The ground-state spin of Fe₁₄ as a polyhedron of 6 triangles and 6 pentagons

All 14 sites are Fe³⁺ (s = 5/2). H = Σ J Sᵢ·Sⱼ over 24 bonds (model values, cm⁻¹):
J = 10 on the path 1–2–…–14, 1–7, 1–8, 2–14, 3–5, 4–11, 4–12, 5–7, 6–10, 8–13, 9–13, 12–14
Without diagonalizing, which total spin from 0 to 35 has the least energy E(S)? M is the total Sᶻ.

Bounds are rounded outwards (lower ones down, upper ones up). Differences and the percentage come from the printed bounds.

Lieb–Mattis fails on the loop 1–7–8–1, with its 3 antiferromagnetic bonds. A best collinear state turns 2, 5, 8, 10, 12 down and frustrates 1–7, 3–4, 4–11, 6–7, 9–13, 13–14, for an energy −1500 + 2×375 = −750 and |M| = 10. Others tie with it at |M| = 0 and 5.

S(A) sums the spins on the sites A, and a ⊗ b → c gives the sizes of two spins and of their sum. In a coupled state Sᵢ acts as gᵢS(A) (projection theorem), with g = 1 at first. Joining A to B adds the energy K times the product S(A)·S(B), where K = Σ J gᵢgⱼ over the bonds between them:
  Align S(1,3,14) to 15/2: g = 1/3.
  Align S(4,7,13) to 15/2: g = 1/3.
  Align S(5,8,12) to 15/2: g = 1/3.
  Align S(6,9,11) to 15/2: g = 1/3.
  S(1,3,14) with S₂, 15/2 ⊗ 5/2 → 5: product (30 − 63.75 − 8.75)/2 = −21.25, K = 3×10×(1/3) = 10, energy −212.5; g scales by (63.75 − 21.25)/30 = 17/12 and −5/12.
  S(6,9,11) with S₁₀, 15/2 ⊗ 5/2 → 5: product (30 − 63.75 − 8.75)/2 = −21.25, K = 3×10×(1/3) = 10, energy −212.5; g scales by (63.75 − 21.25)/30 = 17/12 and −5/12.
  S(1,2,3,14) with S(6,9,10,11), 5 ⊗ 5 → 10: product (110 − 30 − 30)/2 = 25, K = 0, energy 0; g scales by 1/2 and 1/2.
  S(4,7,13) with S(5,8,12), 15/2 ⊗ 15/2 → 7: product (56 − 63.75 − 63.75)/2 = −35.75, K = 6×10×(1/3)×(1/3) = 20/3, energy −715/3; g scales by 1/2 and 1/2.
  S(1,2,3,6,9,10,11,14) with S(4,5,7,8,12,13), 10 ⊗ 7 → 3: product (12 − 110 − 56)/2 = −77, K = 12×10×(1/6)×(17/72) = 85/18, energy −6545/18.
So min E ≤ −2×212.5 − 715/3 − 6545/18 = −18485/18, with S = 3. A matrix-product state certifies E(2) ≤ −1069.1. Any sector with a lower bound above that is out.

Split H − 50M into solvable pieces, whose minima add up to a lower bound. M′ is a piece's own M:
  4.25 S₁·S₂ − 8.5M′ is least at 5/2 ⊗ 5/2 → 1: 4.25×(−7.75) − 8.5×1 = −41.4375; likewise S₂·S₃, S₂·S₁₄, S₆·S₁₀, S₉·S₁₀ and S₁₀·S₁₁
  2.25 S₂·S(1,3) − 8M′ is least at 5/2 ⊗ 5 → 7/2: 2.25×(−11.5) − 8×(7/2) = −53.875; likewise S₂·S(1,14), S₂·S(3,14), S₁₀·S(6,9), S₁₀·S(6,11) and S₁₀·S(9,11)
  1.25 S₂·S(1,3,14) − 0.5M′ is least at 5/2 ⊗ 15/2 → 5: 1.25×(−21.25) − 0.5×5 = −29.0625; likewise S₁₀·S(6,9,11)
  5 S(1,7,8)² − 25M′ is least at spin 3/2: 5×3.75 − 25×(3/2) = −18.75; likewise S(3,4,5)², S(4,11,12)², S(5,6,7)², S(8,9,13)² and S(12,13,14)²
Bonds in several pieces get their full J: 4.25 + 2×2.25 + 1.25 = 10 on 1–2 (and bonds equivalent by symmetry). The pieces' fields total 25 + 8.5 + 2×8 + 0.5 = 50 on 1, 3, 6, 9, 11, 14; 3×8.5 + 3×8 + 0.5 = 50 on 2, 10; 2×25 = 50 on 4, 5, 7, 8, 12, 13. Subtract the squares' s(s+1) terms, 787.5. The sum is −6×41.4375 − 6×53.875 − 2×29.0625 − 6×18.75 − 787.5 = −1530, so at M = S, E(S) ≥ −1530 + 50S. That reaches −1069.1 at S ≈ 9.22, and excludes S ≥ 10.

A moment bound minimizes ⟨H⟩ requiring only ⟨O†O⟩ ≥ 0 for spin polynomials O of a given degree (at degree 3, scalars and vectors on connected sites), and that S² acts as S(S+1) in the moments used. Optimality adds two facts about a sector's lowest state: ⟨[H, Sᵢ·Sⱼ×Sₖ]⟩ = 0, and ⟨[O, [H, O]]⟩ ≥ 0 for O = Σ c Sᵢ·Sⱼ. Certified bounds on E(S) (costs are for S = 2), with a dash where one wasn't run:
S | multiplets | degree 1 (13 moments, <0.1 s) ≥ | degree 2 (412, 0.6 s) ≥ | + optimality (412, 0.9 s) ≥ | + degree 3 (1896, 5 s) ≥ | trial ≤
0 | 5.6×10⁷ | −1283.4 | −1073.2 | −1069.9 | −1060.3 | –
1 | 1.7×10⁸ | −1304.6 | −1083.0 | −1080.0 | −1070.3 | −1065.4
2 | 2.6×10⁸ | −1311.7 | −1086.7 | −1083.9 | −1074.1 | −1069.1
3 | 3.4×10⁸ | −1311.7 | −1084.1 | −1081.4 | −1071.7 | −1066.8
4 | 4.0×10⁸ | −1304.9 | −1075.2 | −1072.7 | −1063.2 | –
5 | 4.4×10⁸ | −1291.4 | −1060.0 | – | – | –
6 | 4.5×10⁸ | −1271.2 | −1038.7 | – | – | –
7 | 4.4×10⁸ | −1244.3 | −1011.6 | – | – | –
8 | 4.2×10⁸ | −1212.3 | −979.4 | – | – | –
9 | 3.8×10⁸ | −1176.3 | −942.4 | – | – | –
The spins not listed are already excluded.

Degree 1 removes none; degree 2 removes S = 5 to 9; optimality removes none; degree 3 removes S = 0 and 4. E(2) is enclosed to 5 cm⁻¹ (0.47% of 1069.1). The bounds don't decide among S = 1, 2 and 3. The trial energy for S = 3 is 2.3 cm⁻¹ above that for 2, and E(3) is enclosed to 4.9. The collinear 0, 5 and 10 are ruled out.

Uncertified mean ⟨Sᶻᵢ⟩ at M = S = 2 in the last relaxation (trial state in brackets): 1.70 (1.71) on {1,3,6,9,11,14}, −1.60 (−1.61) on {2,10}, −0.83 (−0.84) on {4,5,7,8,12,13}. Over all sites they add up to M, apart from rounding.